Weighted clusters for the mixed-spin (1/2, 3/2) Heisenberg model on a bond-depleted body-centred cubic lattice, J = (1, 0.8)

Spins 1/2 (A sites) and 3/2 (B sites) sit on an infinite body-centred cubic lattice with 1/4 of its bonds removed. Its 3D cell has four sites (A1, A2, B1, B2), and B1(0,−1,0) is B1 shifted by (0,−1,0) cells. Each cell's twelve bonds form two symmetry classes:
class 1, J₁ = 1: A1–B1, A1–B1(0,−1,0), A1–B1(0,0,1), A1–B1(−1,−1,0), A2–B2, A2–B2(0,1,0), A2–B2(0,0,−1), A2–B2(1,1,0) (making separate nets)
class 2, J₂ = 0.8: A1–A2, A1–A2(1,0,0), A1–A2(0,−1,0), A1–A2(0,−1,−1) (making a connected net)
H = Σ J Sᵢ·Sⱼ counts each bond once, with ħ = 1. Bound the ground-state energy per site, e.

Bounds are rounded outwards (lower ones down, upper ones up). Gaps and percentages come from the printed numbers.

Let c₁, c₂ be the means of ⟨S·S⟩ over each class. Then e = 2c₁ + 0.8 c₂. Adding angular momenta shows 4c₁ ≥ −7/2 on a four-arm star (A1, B1, B1(0,−1,0), B1(0,0,1), B1(−1,−1,0)) and 4c₁ + 4c₂ ≥ −9/2 on an eight-arm star. Multiplying by 0.3 and 0.2 and summing gives e ≥ −1.9500.

Any state bounds e from above. These repeat a unit along the given cell vectors, perhaps with commuting or disjoint gates on top, so that interval arithmetic can evaluate them on the infinite lattice.
optimized unit | repeated by | e ≤
four unentangled spins | (1,0,0) (0,1,0) (0,0,1) | −1.7 + 10⁻⁶
four spins with 12 commuting gates exp(−iθSᶻSᶻ), one a bond, in local axes | (1,0,0) (0,1,0) (0,0,1) | −1.8762
two 10-site clusters | (2,2,1) (1,0,1) (0,1,2) | −1.7954
two 10-site clusters joined by ten 2-site gates | (2,2,1) (1,0,1) (0,1,2) | −1.8385

For Anderson's cluster bound, spread one cell's total couplings, 8 for c₁ and 3.2 for c₂, over the matching terms in a cluster, to make an operator W. Averaged over its symmetry copies, ⟨W⟩ = 4e in the ground state, so e ≥ λ/4 for its lowest eigenvalue λ. The weights can be tuned, and other terms added with weights that cancel over equivalent places, since neither changes that average. These are six of 43 clusters tried with tuned weights, each the best trade-off of bound and simplicity in its size range, except VI, picked as a weaker contrast:
I, B1 with one of its four neighbours and three further sites: B1, A1, A2, A2(1,0,0), A2(0,−1,−1)
II, a square with two of its 20 neighbours and one further site: A1, A2, B2, A2(0,−1,0), A2(0,0,1), A2(−1,−1,0), A1(−1,0,1)
III, A1 with seven of its eight neighbours: A1, A2(0,−1,0), A2, A2(1,0,0), A2(0,−1,−1), B1(0,−1,0), B1(0,0,1), B1(−1,−1,0)
IV, A1 with its eight neighbours: A1, A2, A2(1,0,0), A2(0,−1,0), A2(0,−1,−1), B1, B1(0,−1,0), B1(0,0,1), B1(−1,−1,0)
V, a square with six of its 20 neighbours: A1, A2, B2, A2(0,−1,0), B1(0,0,1), B1(−1,−1,0), A2(1,0,0), A2(0,−1,−1), B1, B1(0,−1,0)
VI, B1 with its four neighbours and six further sites: B1, A1, A1(0,1,0), A1(0,0,−1), A1(1,1,0), A2, A2(1,0,0), A2(0,0,−1), A2(1,1,0), A2(1,0,−1), A2(0,−1,−1)

The table has certified lower bounds on e, with the number of free weights in brackets. The gap is from a row's best bound to the best trial state's energy, relative to that energy's magnitude, 1.8762.
cluster | sites | bonds by class | equal weights | tuned weights | added pair terms | added four-site terms | gap | seconds
I | 5 | 1+3 | −2.6172 | none free | none free | none free | 39% | <0.1
II | 7 | 4+4 | −2.4806 | none free | −2.4705 (1) | −2.4691 (3) | 32% | 0.1
III | 8 | 3+4 | −2.0075 | −2.0075 (1) | −2.0075 (3) | −2.0075 (20) | 7.0% | 0.2
IV | 9 | 4+4 | −1.9331 | none free | none free | none free | 3.0% | 0.2
V | 10 | 6+4 | −2.1420 | −1.9330 (3) | −1.9320 (14) | not run | 3.0% | 3
VI | 11 | 4+12 | −2.4020 | none free | −2.4018 (1) | −2.4018 (3) | 28% | 0.3
On V, tuned weights close 79% of the gap from −2.1420 and added pair terms 0.38%. The 10 sites of V beat the 11 of VI by 0.4698.

Number the sites of IV from 1 to 9. Equal weights put 2 for c₁ on 1–6, 1–7, 1–8, 1–9; 0.8 for c₂ on 1–2, 1–3, 1–4, 1–5. For total Sᶻ = 11/2, 13/2, 15/2, 17/2, W's lowest levels are −7.7321, −7.7321, −7.7321, 6.8000, and no other sector goes below the least of them. Interval Cholesky factorization proves W ≥ −7.7321, so e ≥ −1.9331.

The best lower bound is the table's entry for V with added pair terms, whose certificate isn't printed. So −1.9320 ≤ e ≤ −1.8762, which is 0.1762 to 0.2320 below the unentangled state's −1.7. Quantum Monte Carlo on 864 sites at temperature 1/20 gives an uncertified −1.8860 ± 0.0004, 82% of the way from the lower bound to the upper.
uncertified mean | optimum of cluster V | best trial state | difference × coefficient in e
c₁ | −0.8678 | −0.8429 | 0.0498
c₂ | −0.2454 | −0.2380 | 0.0059
The last column adds up to 0.0557, which differs from cluster V's gap of 0.0558 owing to rounding.

Reusing cluster IV, without added terms, at other values of J₂ gives these bounds, beside its uncertified means:
J₂ | e ≥ | c₁ | c₂
0.2 | −1.7933 | −0.87 | −0.22
0.4 | −1.8382 | −0.87 | −0.23
0.6 | −1.8849 | −0.87 | −0.24
1 | −1.9827 | −0.87 | −0.25
1.2 | −2.0338 | −0.86 | −0.26
1.6 | −2.1396 | −0.85 | −0.27
Used as a trial state at another J₂, the original ground state has energy e + (c₂)(J₂ − 0.8), which can't be below that row's bound. Since e ≤ −1.8762, J₂ = 1.6 gives c₂ ≥ (−2.1396 + 1.8762)/0.8 ≥ −0.330 and J₂ = 0.2 gives c₂ ≤ (−1.7933 + 1.8762)/(−0.6) ≤ −0.138.